Exactly solvable pieces for the SU(3) Heisenberg model on the square-hexagon-dodecagon lattice, J = (2/3, 1, 1)

SU(3) spins, each with three colours, sit on the infinite square-hexagon-dodecagon lattice (4.6.12). Its 2D cell has twelve sites (A1 to A12), and A10(−1,1) is A10 shifted by (−1,1) cells. Each cell's 18 bonds form three symmetry classes:
class 1, J₁ = 2/3: A1–A4, A2–A3, A5–A6, A7–A9, A8–A11, A10–A12 (making dimers)
class 2, J₂ = 1: A1–A2, A3–A4, A5–A11, A6–A8, A7–A10, A9–A12 (making dimers)
class 3, J₃ = 1: A1–A5, A2–A10(−1,1), A3–A8(0,1), A4–A9, A6–A7, A11–A12(−1,0) (making dimers)
H = Σ J Pᵢⱼ counts each bond once, and Pᵢⱼ swaps two sites' colours. Bound the ground-state energy per site, e.

Decimal bounds are rounded outwards (lower ones down, upper ones up). Gaps and percentages come from the printed numbers.

Let pₖ be the mean of ⟨P⟩ over class k. The classes have 1/2, 1/2 and 1/2 bonds per site, so e = (1/3)p₁ + (1/2)p₂ + (1/2)p₃. An operator inequality on a small piece, averaged over its symmetry copies, constrains p₁, p₂ and p₃ in any state. Minimizing e under such constraints gives a lower bound. A piece's sites are numbered as listed. The sum C of all swaps within a set equals Σ (column − row) over the boxes of its Young diagram, which has at most three rows, and subsets' diagrams combine by the Littlewood–Richardson rule. Diagrams are given by row lengths, in the order of the C terms.

Single bonds allow −1 ≤ p₁, p₂, p₃ ≤ 1, so e ≥ −4/3, with the optimum p = (−1, −1, −1).

Stars.
(a) On the three-arm star {A1, A2, A4, A5}, P₁₂+P₁₃+P₁₄ = C(1…4) − C(2…4) has minimum −2, at [2,1,1] [2,1] (C = −2, 0), and next −1, at [3,1] [3] (C = 2, 3). Its bonds 1–3 (class 1), 1–2 (class 2) and 1–4 (class 3) give p₁ + p₂ + p₃ ≥ −2, which the last optimum's −3 violates.
By p₂ ≥ −1, p₃ ≥ −1 and (a), e = (1/6)p₂ + (1/6)p₃ + (1/3)(p₁ + p₂ + p₃) ≥ −1/6 − 1/6 − 2/3 = −1, now at p = (0, −1, −1).

Complete multipartite pieces.
(b) On the square {A1, A3, A2, A4} (opposite corners first), P₁₃+P₁₄+P₂₃+P₂₄ = C(1…4) − C(3,4) − C(1,2) has minimum −2, at [2,1,1] [2] [1,1] (C = −2, 1, −1) and [2,2] [2] [2] (C = 0, 1, 1), up to swapping like groups of sites, and next 0, for example at [2,1,1] [1,1] [1,1] (C = −2, −1, −1). Its bonds 1–4, 2–3 (class 1) and 1–3, 2–4 (class 2) give 2p₁ + 2p₂ ≥ −2, which the last optimum's −2 just meets.
They gain nothing, as p = (0, −1, −1) still satisfies the one inequality kept for these pieces.

Trial states give upper bounds.
A group of n sites, antisymmetrized in n colours, has P = −1 inside. Between groups of n and m sites with s colours in common, ⟨P⟩ = s/(nm).
Colour {A1, A2} with 1,2, {A3, A4} with 1,3, {A5, A11} with 1,3, {A6, A8} with 1,2, {A7, A10} with 1,3 and {A9, A12} with 1,2, and repeat in every cell. Then p₁ = 1/4, p₂ = −1 and p₃ = 1/4, so e ≤ −7/24 < −0.2916.
Colour {A1, A5, A11} with 1,2,3, {A2, A7(−1,1), A10(−1,1)} with 1,2,3, {A3, A6(0,1), A8(0,1)} with 1,2,3 and {A4, A9, A12} with 1,2,3, and repeat in every cell. Then p₁ = 1/3, p₂ = (4 × (−1) + 2 × 1/3)/6 = −5/9 and p₃ = (4 × (−1) + 2 × 1/3)/6 = −5/9, so e ≤ −4/9 < −0.4444.
Random colours have e = 4/9, and the second state gains 8/9 on that.

Each row keeps the pieces above it, except in the last column. Gaps run from the exact fractions above to the −4/9 of the second state, relative to that gain.
pieces added | inequalities kept for these pieces (the strongest for each left side) | e ≥ | gap | e ≥ from these and single bonds
single bonds | 6 | −1.3334 | 100% | −1.3334
stars | 4 | −1.0000 | 63% | −1.0000
complete multipartite pieces | 1 | −1.0000 | 63% | −1.0000
The last column also rests on:
  for complete multipartite pieces, e = (1/6)p₂ + (1/2)p₃ + (1/6)(2p₁ + 2p₂) ≥ −1/6 − 1/2 − 1/3 = −1
Of the inequalities kept in all rows together, three aren't printed above, as no bound in the table needs them.

So −1.0000 ≤ e ≤ −0.4444. The second state leaves slack 4/9 in p₂ ≥ −1, 4/9 in p₃ ≥ −1 and 11/9 in (a). Multiplied by 1/6, 1/6 and 1/3, that is 13%, 13% and 73% of the gap of 5/9 (99% in all, owing to rounding). With e ≤ −4/9, the inequalities above force p₂ ≤ 0.778; p₃ ≤ 0.112.

Varying J₁ alone needs no new inequality. The bound is then a broken line:
J₁ | optimal p | e ≥
0 to 1 | (0, −1, −1) | −1
1 to 2 | (−1, 0, −1) | −1/2 − (1/2)J₁